Bottom of the lowest band, from local energies, in a rectangular lattice with plane group p2mm

A particle in the infinite continuum has H = −∇² + V, where

V = −0.1 C₁ + 0.05 C₂
C₁ = cos y
C₂ = cos x cos 2y

The coordinates are the phases bᵢ·r of the cell's reciprocal basis, so ∇² = ∂x² + 0.75∂y², with energies in units of ħ²b₁²/2m. Reciprocal vectors G = (h, j) have integer entries, and |G|² = h² + 0.75j². Bound the least energy E₀, which is measured from V's mean.

Bounds are rounded outwards (lower ones down, upper ones up). Percentages come from the printed numbers.

Term by term, V ≥ v = −(0.1×1 + 0.05×1) = −0.15. To improve on E₀ ≥ −0.15, write H = (∇ + ∇S)†·(∇ + ∇S) + ε, with S real and periodic. Here ε = V + ∇²S − |∇S|² is the local energy of exp(−S). The first term is nonnegative and annihilates exp(−S), so min ε ≤ E₀ ≤ max ε (Barta).

Build S from C₁ and C₂. Each symmetrized wave C below has −∇²C = tC, so its coefficient in ∇Cᵢ·∇Cⱼ is that in CᵢCⱼ times (tᵢ + tⱼ − t)/2.

wave | t | size at most
C₁ | 0.75 | 1
C₂ | 4 | 1
C₃ = cos x cos y | 1.75 | 1
C₄ = cos 2y | 3 | 1
C₅ = cos 2x | 4 | 1
C₆ = cos x cos 3y | 7.75 | 1
C₇ = cos 4y | 12 | 1
C₈ = cos 2x cos 4y | 16 | 1

C₁² = 1/2 + (1/2) C₄, so |∇C₁|² = 3/8 − (3/8) C₄
C₁C₂ = (1/2) C₃ + (1/2) C₆, so ∇C₁·∇C₂ = (3/4) C₃ − (3/4) C₆
C₂² = 1/4 + (1/4) C₅ + (1/4) C₇ + (1/4) C₈, so |∇C₂|² = 1 + (1/2) C₅ − (1/2) C₇ − C₈

For S = s₁C₁ + s₂C₂, ε has mean −0.375 s₁² − s₂², and its terms include C₁ times −0.1 − 0.75 s₁ and C₂ times 0.05 − 4 s₂.

The coefficients −2/15 and 0.0125 would make ∇²S cancel V. Tuned for a term-by-term estimate, S = −0.13 C₁ + 0.012 C₂ gives
ε = −0.0064815 − 0.0025 C₁ + 0.002 C₂ + 0.00234 C₃ + 0.0063375 C₄ − 0.000072 C₅ − 0.00234 C₆ + 0.000072 C₇ + 0.000144 C₈.
The waves add up to at most 0.015806 in size, so E₀ ≥ −0.02229.

At (0, π/2), ε ≈ −0.01468, and subdivision proves −0.01538 ≤ ε ≤ 0.0046 everywhere.

Since min ε is concave in S, it can be maximized numerically, and then proved by subdivision. The listed waves join S in order of their terms' sizes in the last ε above. The shortfall is measured from the upper end of −0.00677298 ≤ E₀ ≤ −0.00677297, which Ritz's method and a Schur complement give in 480 fully symmetric functions (the ground state is positive, so it has that symmetry).

waves in S | rounded coefficients of C₁, C₂ | E₀ ≥ | relative shortfall | time
C₁ and C₂ | −0.13, 0.012 | −0.01431 | 111% | 18 ms
+ C₃, C₄ | −0.13, 0.012 | −0.00942 | 39% | 36 ms
+ C₅, C₆, C₇, C₈ | −0.13, 0.012 | −0.00716 | 5.7% | 48 ms
+ 8 more from the previous row's ε | −0.13, 0.012 | −0.0067750 | 0.030% | 0.1 s

Add one wave to C₁ and C₂ and optimize again. C₃ with a rounded coefficient of 0.0045 gives E₀ ≥ −0.01274 (removing 21% of the shortfall), C₄ with 0.0027 gives −0.01053 (50%), C₅ with −0.00021 gives −0.01356 (10%) and C₆ with −0.00041 gives −0.01269 (21%). C₇ and C₈ each remove little or nothing.

Second-order perturbation theory gives −0.1²×(1/2)/0.75 − 0.05²×(1/4)/4 ≈ −0.006823, which is provably too low, by about 0.74% of |E₀|.